Do the charges −1, −1.05 and 1.2 bind at masses 1, 0.9 and 4?

In the 3D continuum (ħ = 1), three particles with masses 1, 0.9 and 4 and charges −1, −1.05 and 1.2 have
H = p₁²/2 + 5p₂²/9 + p₃²/8 + 1.05/r₁₂ − 1.2/r₁₃ − 1.26/r₂₃.
E is the bottom of the spectrum at zero total momentum.

Final and intermediate bounds are rounded outwards (lower ones down, upper ones up), with their coefficients rounded in the safe direction and the masses around a fixed centre up. Percentages come from the printed numbers.

1. The threshold. The atom 13 has reduced mass 0.8 and energy −0.576 and the atom 23 has reduced mass 36/49 and energy −0.5832, so binding means E < −0.5832. Far away, particle 1 feels −0.15/r, which guarantees some binding but not how much.

2. One exponential. Any state's mean energy bounds E from above. Put r₁₂ = x + y, r₁₃ = x + z, r₂₃ = y + z, with volume r₁₂r₁₃r₂₃ dx dy dz. For the weight exp(−αx − βy − γz), let Π = αβγ. In units of 1/Π³, the overlap (the integral of 1) is 2(α + β + γ)(αβ + αγ + βγ) − 4Π, and the integral of 1/r₁₂ is 2α²β² + (α + β + γ)Π. By parts, ψ = e^(−F) has ⟨p²⟩ = ⟨∇²F⟩/2. Between two exponentials with exponents a, b and a′, b′ at a particle, its p² gives (a + b)(a′ + b′) − (ab′ + a′b)(1 − cos θ), with θ the angle there, and the integral of 1 − cos θ₁ is 4α²(β + γ). Take ψ = exp(r₁₂/2 − 3r₁₃ − 3r₂₃).
ψ² has (α, β, γ) = (5, 5, 12), Π = 300 and overlap 2·22·145 − 4·300 = 5180. 1/r₁₂ gives 2·25² + 6600 = 7850, 1/r₁₃ gives 2·60² + 6600 = 13800 and 1/r₂₃ gives 2·60² + 6600 = 13800.
Then p₁² gives −(1/2)·7850 + 3·13800 = 37475, p₂² gives −(1/2)·7850 + 3·13800 = 37475 and p₃² gives 3·13800 + 3·13800 = 82800. The kinetic energy is (1/2)·37475 + (5/9)·37475 + (1/8)·82800 = 898325/18 and the net attraction is −1.05·7850 + 1.2·13800 + 1.26·13800 = 51411/2.
Multiplying the exponents by λ gives ⟨H⟩ ≤ 9.63455λ² − 4.96245λ. At λ ≈ 0.2575, E ≤ −4.96245²/(4·9.63455) ≤ −0.63900. That is 9.6% below −0.5832.

3. Two exponentials. Take ψ = φ + 0.9χ, with φ = exp(r₁₂ − 10r₁₃ − 5r₂₃) and χ = exp(r₁₂ − 5r₁₃ − 10r₂₃).
φ² has (α, β, γ) = (18, 8, 30), Π = 4320 and overlap 2·56·924 − 4·4320 = 86208. 1/r₁₂ gives 2·144² + 241920 = 283392, 1/r₁₃ gives 2·540² + 241920 = 825120 and 1/r₂₃ gives 2·240² + 241920 = 357120.
Then p₁² gives −283392 + 10·825120 = 7967808, p₂² gives −283392 + 5·357120 = 1502208 and p₃² gives 10·825120 + 5·357120 = 10036800. The kinetic energy is (1/2)·7967808 + (5/9)·1502208 + (1/8)·10036800 = 6073064 and the net attraction is −1.05·283392 + 1.2·825120 + 1.26·357120 = 1142553.6.
φχ has (α, β, γ) = (13, 13, 30), Π = 5070 and overlap 2·56·949 − 4·5070 = 86008. 1/r₁₂ gives 2·169² + 283920 = 341042, 1/r₁₃ gives 2·390² + 283920 = 588120 and 1/r₂₃ gives 2·390² + 283920 = 588120. The three 1 − cos θ give 29068, 29068 and 93600.
Then p₁² gives 36·86008 + 15·29068 = 3532308, p₂² gives 36·86008 + 15·29068 = 3532308 and p₃² gives 225·86008 − 125·93600 = 7651800. The kinetic energy is (1/2)·3532308 + (5/9)·3532308 + (1/8)·7651800 = 14055067/3 and the net attraction is −1.05·341042 + 1.2·588120 + 1.26·588120 = 1088681.1.
χ² has (α, β, γ) = (8, 18, 30), Π = 4320 and overlap 2·56·924 − 4·4320 = 86208. 1/r₁₂ gives 2·144² + 241920 = 283392, 1/r₁₃ gives 2·240² + 241920 = 357120 and 1/r₂₃ gives 2·540² + 241920 = 825120.
Then p₁² gives −283392 + 5·357120 = 1502208, p₂² gives −283392 + 10·825120 = 7967808 and p₃² gives 5·357120 + 10·825120 = 10036800. The kinetic energy is (1/2)·1502208 + (5/9)·7967808 + (1/8)·10036800 = 6432264 and the net attraction is −1.05·283392 + 1.2·357120 + 1.26·825120 = 1170633.6.
Relative to φ², the other two have the weights 1.8·(144/169)³ ≈ 1.113525 and 0.81·1³ = 0.81. The sums are about 251808.5 for the norm, 16500090 for the kinetic energy and 3303040 for the attraction.
Multiplying the exponents by λ gives ⟨H⟩ ≤ 65.5264λ² − 13.1172λ. At λ ≈ 0.1001, E ≤ −13.1172²/(4·65.5264) ≤ −0.65645.

4. Bazley's lower bound. Since p₃² = (p₁ + p₂)² = 0.016p₁² − 2p₂²/123 + (125/123)(0.984p₁ + p₂)², the kinetic energy is at least that of masses 0.997 and 0.904 around a fixed centre. Without 1.05/r₁₂ the ground state is exp(−1.1964r₁₃ − 1.13904r₂₃), at −0.71784 − 0.7175952 = −1.4354352, and the next level is 0.5381964 higher. The bare ground state has ⟨r₁₂⟩ = 3/2.3928 + 3/2.27808 − (3·1.1964² + 7·1.1964·1.13904 + 3·1.13904²)/(2·2.33544³) ≤ 1.875, so by Cauchy–Schwarz 1.05/r₁₂ is at least 1.05/1.875 times its projector. That lifts this one state and leaves the next level where it is.
E ≥ −1.4354352 + min(1.05/1.875, 0.5381964) ≥ −0.89724.

Result: −0.89724 ≤ E ≤ −0.65645. The system is bound by at least 0.65645 − 0.5832 = 0.07325, or about 12.6% of the atom's binding energy. A large basis gives −0.66351 (uncertified), so the proof finds about 91% of the binding.
Step 3's state has ⟨1/r₁₂⟩ ≤ 0.355, ⟨1/r₁₃⟩ ≈ 0.703 and ⟨1/r₂₃⟩ ≈ 0.668. So it stays below −0.5832 while the coefficient of 1/r₁₂ is under 1.05 + 0.07325/0.355 ≥ 1.25.

Second case. Three particles with masses 1, 0.9 and 4 and charges −1, −1.1 and 1.2 have
H = p₁²/2 + 5p₂²/9 + p₃²/8 + 1.1/r₁₂ − 1.2/r₁₃ − 1.32/r₂₃.

1. The threshold. The atom 13 has reduced mass 0.8 and energy −0.576 and the atom 23 has reduced mass 36/49 and energy −19602/30625, so binding means E < −19602/30625 ≈ −0.6401. Far away, particle 1 feels −1/(10r), which guarantees some binding but not how much.

2. One exponential. Take ψ = exp(r₁₂/2 − 5r₁₃/2 − 3r₂₃).
ψ² has (α, β, γ) = (4, 5, 11), Π = 220 and overlap 2·20·119 − 4·220 = 3880. 1/r₁₂ gives 2·20² + 4400 = 5200, 1/r₁₃ gives 2·44² + 4400 = 8272 and 1/r₂₃ gives 2·55² + 4400 = 10450.
Then p₁² gives −(1/2)·5200 + (5/2)·8272 = 18080, p₂² gives −(1/2)·5200 + 3·10450 = 28750 and p₃² gives (5/2)·8272 + 3·10450 = 52030. The kinetic energy is (1/2)·18080 + (5/9)·28750 + (1/8)·52030 = 1134575/36 and the net attraction is −1.1·5200 + 1.2·8272 + 1.32·10450 = 18000.4.
Multiplying the exponents by λ gives ⟨H⟩ ≤ 8.1227λ² − 4.6392λ. At λ ≈ 0.2856, E ≤ −4.6392²/(4·8.1227) ≤ −0.6624. That is 3.5% below −19602/30625.

3. Two exponentials. Take ψ = φ + 2χ/3, with φ = exp(r₁₂ − 7r₁₃ − 4r₂₃) and χ = exp(−2r₁₃ − 7r₂₃).
φ² has (α, β, γ) = (12, 6, 22), Π = 1584 and overlap 2·40·468 − 4·1584 = 31104. 1/r₁₂ gives 2·72² + 63360 = 73728, 1/r₁₃ gives 2·264² + 63360 = 202752 and 1/r₂₃ gives 2·132² + 63360 = 98208.
Then p₁² gives −73728 + 7·202752 = 1345536, p₂² gives −73728 + 4·98208 = 319104 and p₃² gives 7·202752 + 4·98208 = 1812096. The kinetic energy is (1/2)·1345536 + (5/9)·319104 + (1/8)·1812096 = 1076560 and the net attraction is −1.1·73728 + 1.2·202752 + 1.32·98208 = 291836.16.
φχ has (α, β, γ) = (8, 10, 20), Π = 1600 and overlap 2·38·440 − 4·1600 = 27040. 1/r₁₂ gives 2·80² + 60800 = 73600, 1/r₁₃ gives 2·160² + 60800 = 112000 and 1/r₂₃ gives 2·200² + 60800 = 140800. The three 1 − cos θ give 7680, 11200 and 28800.
Then p₁² gives 12·27040 + 2·7680 = 339840, p₂² gives 21·27040 + 7·11200 = 646240 and p₃² gives 99·27040 − 57·28800 = 1035360. The kinetic energy is (1/2)·339840 + (5/9)·646240 + (1/8)·1035360 = 5925260/9 and the net attraction is −1.1·73600 + 1.2·112000 + 1.32·140800 = 239296.
χ² has (α, β, γ) = (4, 14, 18), Π = 1008 and overlap 2·36·380 − 4·1008 = 23328. 1/r₁₂ gives 2·56² + 36288 = 42560, 1/r₁₃ gives 2·72² + 36288 = 46656 and 1/r₂₃ gives 2·252² + 36288 = 163296.
Then p₁² gives 2·46656 = 93312, p₂² gives 7·163296 = 1143072 and p₃² gives 2·46656 + 7·163296 = 1236384. The kinetic energy is (1/2)·93312 + (5/9)·1143072 + (1/8)·1236384 = 836244 and the net attraction is −1.1·42560 + 1.2·46656 + 1.32·163296 = 224721.92.
Relative to φ², the other two have the weights (4/3)·(99/100)³ = 1.293732 and (4/9)·(11/7)³ ≈ 1.724652. The sums are about 106319 for the norm, 3370530 for the kinetic energy and 988988 for the attraction.
Multiplying the exponents by λ gives ⟨H⟩ ≤ 31.703λ² − 9.3020λ. At λ ≈ 0.1467, E ≤ −9.3020²/(4·31.703) ≤ −0.6823.

4. Bazley's lower bound. Since p₃² = (p₁ + p₂)² = −0.19p₁² + 19p₂²/119 + (100/119)(1.19p₁ + p₂)², the kinetic energy is at least that of masses 1.05 and 0.869 around a fixed centre. Without 1.1/r₁₂ the ground state is exp(−1.26r₁₃ − 1.14708r₂₃), at −0.756 − 0.7570728 = −1.5130728, and the next level is 0.567 higher. The bare ground state has ⟨r₁₂⟩ = 3/2.52 + 3/2.29416 − (3·1.26² + 7·1.26·1.14708 + 3·1.14708²)/(2·2.40708³) ≤ 1.824, so by Cauchy–Schwarz 1.1/r₁₂ is at least 1.1/1.824 times its projector.
E ≥ −1.5130728 + min(1.1/1.824, 0.567) ≥ −0.9461.

Result: −0.9461 ≤ E ≤ −0.6823. The system is bound by at least 0.6823 − 19602/30625 ≥ 0.0422, or about 6.6% of the atom's binding energy. A large basis gives −0.6892 (uncertified), so the proof finds about 86% of the binding.
Step 3's state has ⟨1/r₁₂⟩ ≤ 0.335, ⟨1/r₁₃⟩ ≈ 0.591 and ⟨1/r₂₃⟩ ≈ 0.775. So it stays below −19602/30625 while the coefficient of 1/r₁₂ is under 1.1 + 0.0422/0.335 ≥ 1.22.